Choosing moments to bound the energy of a C₁₀H₁₀ dianion with one triangle in the Hubbard model

The neutral parent is C₁₀H₁₀, with the SMILES [CH2]C(=C)C=C1C=C1C([CH2])=C. Its 10 carbons, numbered in that order, have one π orbital each, and the 10 bonds are 1–2–3, 4–5–6–7–8–9, 2–4, 5–7 and 8–10. The Hamiltonian is H = −t Σ hᵢⱼ + U Σ nᵢ↑nᵢ↓, where hᵢⱼ = Σσ (c†ᵢσ cⱼσ + h.c.) hops along a bond. Here t = 1 and U = 4, so energies are in units of t.

E₀ is the lowest energy of this finite lattice model with 12 π electrons. Which of 10 families of constraints raise a lower bound on it most?

Bounds are rounded outwards (lower ones down, upper ones up), and in the table of candidates, shares between 1.5% and 2% are rounded down. Unless stated otherwise, gaps and percentages come from the printed numbers.

The Hückel levels are −2.420, −1.758, −1.335, −0.222, 0 (twice), 0.744, 1.179, 1.811 and 2, so 12 free electrons close a shell below a gap of 0.744, at a total of −11.47. With the interaction, the best determinant found, with Sᶻ = 1, gives E₀ ≤ 1.944, and a Lanczos vector of spin 1 over 44,100 determinants gives E₀ ≤ 1.015. Their difference, 0.929, serves as the correlation energy.

A ground state makes the matrix ⟨A†B⟩ positive semidefinite for A, B in any list of operators, and has ⟨A†(Σnᵢ − 12)⟩ = 0, so the least ⟨H⟩ under these conditions is a lower bound. The first list has 1, cᵢσ, nᵢ, nᵢ↑nᵢ↓, cᵢ↑cᵢ↓, the spins Sᵢ and their adjoints. Averaging over spin rotations and the four permutations of the atoms that preserve H leaves 224 unknown moments, and the bound is −3.211. No state has the optimal moments found. They make atom 2 empty, single and double with probabilities p₀ = 0.000, p₁ = 1.000 and p₂ = 0.000, for which Cauchy–Schwarz limits √(⟨h₁₂⟩² + ⟨h₂₃⟩² + ⟨h₂₄⟩²) to √(8p₁)(√p₀ + √p₂) = 0.00, yet they have √(1.288² + 1.288² + 0.818²) = 2.00.

At atom 2 the equations of motion are
  [c₂↑, H] = −c₁↑ − c₃↑ − c₄↑ + 4n₂↓c₂↑,
  [n₂↓c₂↑, H] = 4n₂↓c₂↑ − (n₂↓c₁↑ − S⁻₂c₁↓ + c†₁↓c₂↑c₂↓) − (n₂↓c₃↑ − S⁻₂c₃↓ + c†₃↓c₂↑c₂↓) − (n₂↓c₄↑ − S⁻₂c₄↓ + c†₄↓c₂↑c₂↓).
They suggest some of these 10 candidates, each taken together with adjoints, spin-rotated images and i ↔ j:
- Hubbard operators: nᵢ↓cᵢ↑ on the 10 atoms
- hops: Σσ c†ᵢσ cⱼσ on the 10 bonds
- spin-flip hops: c†ᵢ↑cⱼ↓ on the 10 bonds
- spin-dressed electrons: Sᶻᵢcⱼ↑ + S⁻ᵢcⱼ↓ on the 10 bonds
- charge-dressed electrons: nᵢcⱼ↑ on the 10 bonds
- spin-3/2 operators: S⁺ᵢcⱼ↓ on the 10 bonds
- assisted hops: Σσ (nᵢ,−σ − ½)c†ᵢσ cⱼσ on the 10 bonds
- distant spin dressings: Sᶻᵢcₖ↑ + S⁻ᵢcₖ↓ on the 11 pairs i, k two bonds apart
- distant charge dressings: nᵢcₖ↑ on the 11 pairs i, k two bonds apart
- two-site density matrices: ρ ⪰ 0 on the 10 bonds

Each round tries every candidate left. The table gives the share of the remaining gap that it closes, and the best is kept. A row ends when its family is kept. Nothing tried in round 6 reaches 2%, so we stop there. Figures for sets whose bounds aren't printed use unrounded values.

candidate | round 1 | round 2 | round 3 | round 4 | round 5 | round 6
Hubbard operators | 73%
hops | 25% | 0% | 3% | 1% | 1% | 0%
spin-flip hops | 2% | 0% | 3% | 0.4% | 0.2% | 0%
spin-dressed electrons | 0% | 57%
charge-dressed electrons | 30% | 27% | 15% | 16%
spin-3/2 operators | 0% | 0% | 6% | 0.4% | 0.2% | <0.1%
assisted hops | 42% | 17% | 4% | 1.8% | 1% | <0.1%
distant spin dressings | 0% | 27% | 29%
distant charge dressings | 1.6% | 5% | 3% | 4% | 13%
two-site density matrices | 41% | 22% | 5% | 2% | 0.1% | 0%

round | added | moments | largest block | seconds for the kept set | E₀ ≥ | gap/correlation energy
1 | Hubbard operators | 312 | 16 | 0.2 | −0.121 | 122%
2 | spin-dressed electrons | 614 | 32 | 0.7 | 0.530 | 52%
3 | distant spin dressings | 1102 | 48 | 1.6 | 0.671 | 37%
4 | charge-dressed electrons | 1690 | 64 | 4.7 | 0.725 | 31%
5 | distant charge dressings | 2335 | 80 | 14 | 0.762 | 27%

The spin-dressed electrons work together with the Hubbard operators: they raise the bound by under 0.001 in round 1, but by 0.651 in round 2. Once the Hubbard operators are in, the gain from assisted hops falls from 1.771 to 0.195. Leaving one family out of the final set multiplies its gap by 5.3 (Hubbard operators), 2.2 (spin-dressed electrons), 1.53 (distant spin dressings), 1.31 (charge-dressed electrons) and 1.15 (distant charge dressings).

Here are some uncertified moments of the optima found, beside the symmetry-averaged trial state's. Spin correlations are left out where the energy needn't fix them yet.

moment | round 1 | round 2 | round 5 | trial state
⟨n₁⟩ | 1.121 | 1.202 | 1.245 | 1.351
⟨n₂⟩ | 1.271 | 1.219 | 1.228 | 1.258
⟨n₄⟩ | 1.279 | 1.221 | 1.210 | 1.196
⟨n₅⟩ | 1.236 | 1.156 | 1.143 | 1.145
⟨n₆⟩ | 1.226 | 1.213 | 1.176 | 1.215
⟨n₁↑n₁↓⟩ | 0.140 | 0.224 | 0.264 | 0.366
⟨n₂↑n₂↓⟩ | 0.319 | 0.293 | 0.303 | 0.333
⟨n₄↑n₄↓⟩ | 0.308 | 0.266 | 0.258 | 0.248
⟨n₅↑n₅↓⟩ | 0.259 | 0.233 | 0.221 | 0.230
⟨n₆↑n₆↓⟩ | 0.236 | 0.233 | 0.206 | 0.243
⟨h₁₂⟩ | 1.050 | 1.060 | 1.038 | 1.105
⟨h₂₄⟩ | 0.812 | 0.807 | 0.796 | 0.671
⟨h₄₅⟩ | 1.120 | 1.183 | 1.191 | 1.248
⟨h₅₆⟩ | 0.720 | 0.774 | 0.700 | 0.667
⟨h₅₇⟩ | 0.593 | 0.690 | 0.667 | 0.665
⟨S₁·S₂⟩ | – | −0.230 | −0.189 | −0.187
⟨S₂·S₄⟩ | – | −0.131 | −0.104 | −0.069
⟨S₄·S₅⟩ | – | −0.304 | −0.316 | −0.358
⟨S₅·S₆⟩ | – | −0.115 | −0.082 | −0.035

The mean occupations per one-electron orbital, each rounded on its own, are:

level | round 1 | round 2 | round 5 | trial state
−2.420 | 1.996 | 1.937 | 1.921 | 1.920
−1.758 | 1.981 | 1.931 | 1.925 | 1.921
−1.335 | 1.983 | 1.899 | 1.890 | 1.864
−0.222 | 1.730 | 1.762 | 1.724 | 1.714
0.000 | 1.182 | 1.380 | 1.419 | 1.409
0.744 | 0.907 | 0.951 | 0.874 | 1.002
1.179 | 0.589 | 0.399 | 0.426 | 0.399
1.811 | 0.241 | 0.205 | 0.223 | 0.198
2.000 | 0.209 | 0.155 | 0.179 | 0.165

With the multipliers checked in interval arithmetic, the families kept give 0.762 ≤ E₀ ≤ 1.015. For other values of U, here is the bracket with the first list and Hubbard operators, and the share of it that one more family closes.

U | 1 | 2 | 8 | 16
E₀ ≤ | −7.814 | −4.540 | 10.239 | 27.014
E₀ ≥ | −7.934 | −5.007 | 8.406 | 24.730
hops | 0% | 0% | 0% | 0%
spin-flip hops | 0% | 0% | 0% | 0%
spin-dressed electrons | 68% | 70% | 64% | 66%
charge-dressed electrons | 46% | 26% | 39% | 49%
spin-3/2 operators | 0% | 0% | 0% | 0%
assisted hops | 3% | 8% | 42% | 64%
distant spin dressings | 44% | 35% | 23% | 17%
distant charge dressings | 26% | 12% | 6% | 5%
two-site density matrices | 8% | 16% | 44% | 62%